7 repelling beads joined by 11 springs

Classical beads a to g move in a plane. Each of the springs ab, ac, bc, bd, be, bf, bg, cd, de, dg, ef has the energy r²/2, and each of the 21 pairs of beads adds −ln r, r being their distance. Springs can cross. Enclose the lowest energy E₀.

Bounds are rounded outwards (lower ones down, upper ones up), the best c down, and energies in other dimensions up. Unless stated otherwise, gaps come from the printed bounds.

For any w > 0, −ln r ≥ m(w) − wr²/2 with m = (1 + ln w)/2, and equality at w = 1/r². Giving each pair a weight w leaves Σ m(w) plus a quadratic form in the positions, with the matrix Ω = L − L(w), where L is the springs' graph Laplacian and L(w) that of the weights. So Ω ⪰ 0 proves E₀ ≥ Σ m(w).

Equal weights. The degrees are 2, 6, 3, 4, 3, 2, 2, and det(λ − L) = λ(λ − 3)(λ − 7)(λ² − 5λ + 5)(λ² − 7λ + 9). Its lowest nonzero root, 1.382, must cover the eigenvalue 7w of L(w), so w = 0.1974 (rounded down) and E₀ ≥ −6.54.

Paths. There are 11, 10 pairs at graph distances D = 1, 2. Try w = c/D². By Cauchy–Schwarz a pair's r² is at most D times the sum of r² along a shortest path, so it loads each spring there by c/D, shared equally among such paths. The loads, divided by c, are
ab bf: 1 + (7/2)/2 = 2.75
bg: 1 + 3/2 = 2.5
bc be: 1 + 2/2 = 2
cd de: 1 + (3/2)/2 = 1.75
bd dg: 1 + 1/2 = 1.5
ac ef: 1 + (1/2)/2 = 1.25
Loads up to 1 keep Ω ⪰ 0, so c ≈ 0.3636. The unrounded c gives m ≈ −0.0058, −0.6989 and E₀ ≥ −7.06. Testing Ω directly allows c = 0.4959, for −3.80.

Free weights. E is convex in the Gram matrix of the beads, so its minimum in 6 dimensions is easy to find, and its unrounded distances give the best w, here rounded down.
pairs | D | r | w | m | r in 2D
ab bf | 1 | 1.755 | 0.324 | −0.0635 | 1.77
ac ef | 1 | 1.088 | 0.844 | 0.4152 | 1.06
bc be | 1 | 1.267 | 0.622 | 0.2626 | 1.22
bd | 1 | 0.984 | 1.03 | 0.5148 | 0.90
bg | 1 | 1.704 | 0.344 | −0.0336 | 1.88
cd de | 1 | 1.432 | 0.487 | 0.1403 | 1.45
dg | 1 | 1.134 | 0.777 | 0.3738 | 0.98
ad df | 2 | 2.355 | 0.18 | −0.3574 | 2.36
ae cf | 2 | 2.921 | 0.117 | −0.5728 | 2.92
af | 2 | 3.093 | 0.104 | −0.6317 | 3.06
ag fg | 2 | 2.950 | 0.114 | −0.5858 | 3.17
ce | 2 | 2.376 | 0.177 | −0.3658 | 2.43
cg eg | 2 | 2.139 | 0.218 | −0.2616 | 2.15
Ω has the diagonal 0.317, 2.734, 0.535, 0.859, 0.535, 0.317, 0.215, and exact elimination finds only the positive pivots 0.317, 1.29, 0.07, 0.05, 0.009, 0.002. So E₀ ≥ −2.189. Weights of 14 digits (<0.01 s) give −2.165, and with the best of 150 descents in 2D,
−2.165 ≤ E₀ ≤ −2.104.

Relative to the spring energy, which the virial theorem fixes at 10.5, the gap is 42% with equal weights, 47% with paths, 16% with the best c and 0.58% with free weights. The relaxed optimum spans 3 dimensions (numerically), with Σx² = 7.61, 4.77, 0.608 along its principal axes. The trial has Σx² = 7.62, 5.78. Of the gap, from unrounded values, 11.0% is the quadratic form Ω, and the tangents lose 89.0%, led by the rows of dg (31.0%), ag (18.6%) and bg (18.2%). The best energies found in 1D (0.715) and in 3D (−2.164) obey the same bound.